Two-mode Dicke model of 5 + 2 qubits with a direct dipole coupling

Qubits with Pauli matrices X, Y, Z form groups of N = 5 and 2, and Σₛ sums over group s. They couple to two untruncated modes through q = a + a†, q′ = b + b† and yₛ = ΣₛXᵢ/√Nₛ. In units of a's quantum,
H = a†a + 4b†b + 0.125Σ₁Zᵢ + 0.75Σ₂Zᵢ + 0.3qy₁ + 0.2qy₂ + 0.2q′y₂ + 0.5y₂².
Enclose the ground energy E over all spin sectors, and ⟨q²⟩.

Bounds are rounded outwards (lower ones down, upper ones up), and product states' energies are rounded up. Gaps come from the printed numbers.

With |A|² = A†A, a†a = |a − a†|²/4 + q²/4 − 1/2, so the commuting coordinates x = (q, q′, y₁, y₂) have the potential xᵀKx/4, with K = [1, 0, 0.6, 0.4; 0, 4, 0, 0.4; 0.6, 0, 0, 0; 0.4, 0.4, 0, 2]. The qubits' splittings are Δ = 0.25, 1.5. If each group were an oscillator (Holstein–Primakoff), the squared frequencies would be the eigenvalues of diag(1, 4, 0.25, 1.5)(K + diag(0, 0, 0.25, 1.5)), so z⁴ − 22.3125z³ + 105.350625z² − 83.790625z − 2.5236 = 0 and z ≈ −0.0291, 1.03, 5.22, 16.1. A negative root means that ⟨X⟩ = 0 is unstable at large N, so there is no estimate. A product state with ⟨X⟩ = 0.76, 0.125, and each mode in its best Gaussian state, gives E ≤ −1.684. Ritz's method on 8928 permutation-symmetric states about ⟨X⟩ = 0 gives E ≤ −1.845, a gain of C ≈ 0.161.

From below, subtract |A|²/4 for one operator A on each mode and each qubit, as if the ground state were a Gaussian in x.
For a: A = (a − a†) + 0.964q − 0.003q′ + 0.576y₁ + 0.144y₂. Its commutator leaves (0.964 − 1)/2 = −0.018.
For b: A = 2(b − b†) − 0.005q + 1.998q′ + 0.003y₁ + 0.137y₂. Its commutator leaves (3.996 − 4)/2 = −0.002.
For a qubit of group 1: A = −icY + 0.635(X − y₁/√5) + (0.206q + 0.257y₁ − 0.015y₂)/√5. Its own X has the weight 0.635 + (0.257 − 0.635)/5 = 0.5594, so c = 0.25/0.5594 ≈ 0.44691 makes the commutator supply 0.125Z. In the sum over the group, Σ(X − y/√N)² = N − y² and its cross terms cancel, so the group costs 5(c² + 0.635²)/4 ≤ 0.754.
For a qubit of group 2: A = −icY + 0.873(X − y₂/√2) + (0.161q + 0.077q′ − 0.048y₁ + 1.649y₂)/√2. Its own X has the weight 0.873 + (1.649 − 0.873)/2 = 1.261, so c = 1.5/1.261 ≈ 1.1895, and the cost is 2(c² + 0.873²)/4 ≤ 1.089.
Let W's rows be the linear forms in x that end each A. What is left of K is
K + diag(0, 0, 0.635², 0.873²) − WᵀW = [0.002322, 0.000485, −0.000463, −0.00053; 0.000485, 0.002058, −0.00057, −0.000267; −0.000463, −0.00057, 0.003087, −0.000348; −0.00053, −0.000267, −0.000348, 0.003198].
That is positive semidefinite, with the nonzero pivots 0.0023, 0.0020, 0.0029, 0.0030, so E ≥ −0.018 − 0.002 − 0.754 − 1.089 = −1.863.

With more digits, and with parts of W left out:
restriction | lower bound | gap/C | time
no x in the modes' A (adiabatic) | −4.264 | 15 | 20 ms
W diagonal | −2.626 | 4.9 | 20 ms
no q or q′ in the qubits' A | −1.891 | 0.29 | 20 ms
no y in the modes' A | −2.140 | 1.8 | 20 ms
no restriction | −1.858 | 0.081 | 20 ms

Re-optimized squares give H + 0.05q² ≥ −1.771 and H − 0.05q² ≥ −1.988. Subtracting E ≤ −1.845 and dividing shows 1.48 ≤ ⟨q²⟩ ≤ 2.86 in the ground state, where a's vacuum has 1.

With one thing changed, and C taken afresh in each row:
change | product state's ⟨X⟩ | its energy | oscillator estimate | E | gap/C
mode–qubit couplings × 0.25 | 0, 0 | −1.625000 | −1.734750 | [−1.711641, −1.711587] | 6.2e-4
× 0.5 | 0, 0 | −1.62500 | −1.75297 | [−1.72977, −1.72947] | 0.0029
× 0.75 | 0, 0 | −1.6250 | −1.7981 | [−1.7680, −1.7665] | 0.011
× 1.5 | 0.964, 0.379 | −2.267 | unstable | [−2.407, −2.365] | 0.43
× 2 | 0.991, 0.674 | −3.427 | unstable | [−3.532, −3.489] | 0.69
each N × 4 | 0.751, 0.093 | −8.219 | unstable | [−8.409, −8.370] | 0.26
each N × 20 | 0.75, 0.087 | −43.079 | unstable | [−43.271, −43.229] | 0.28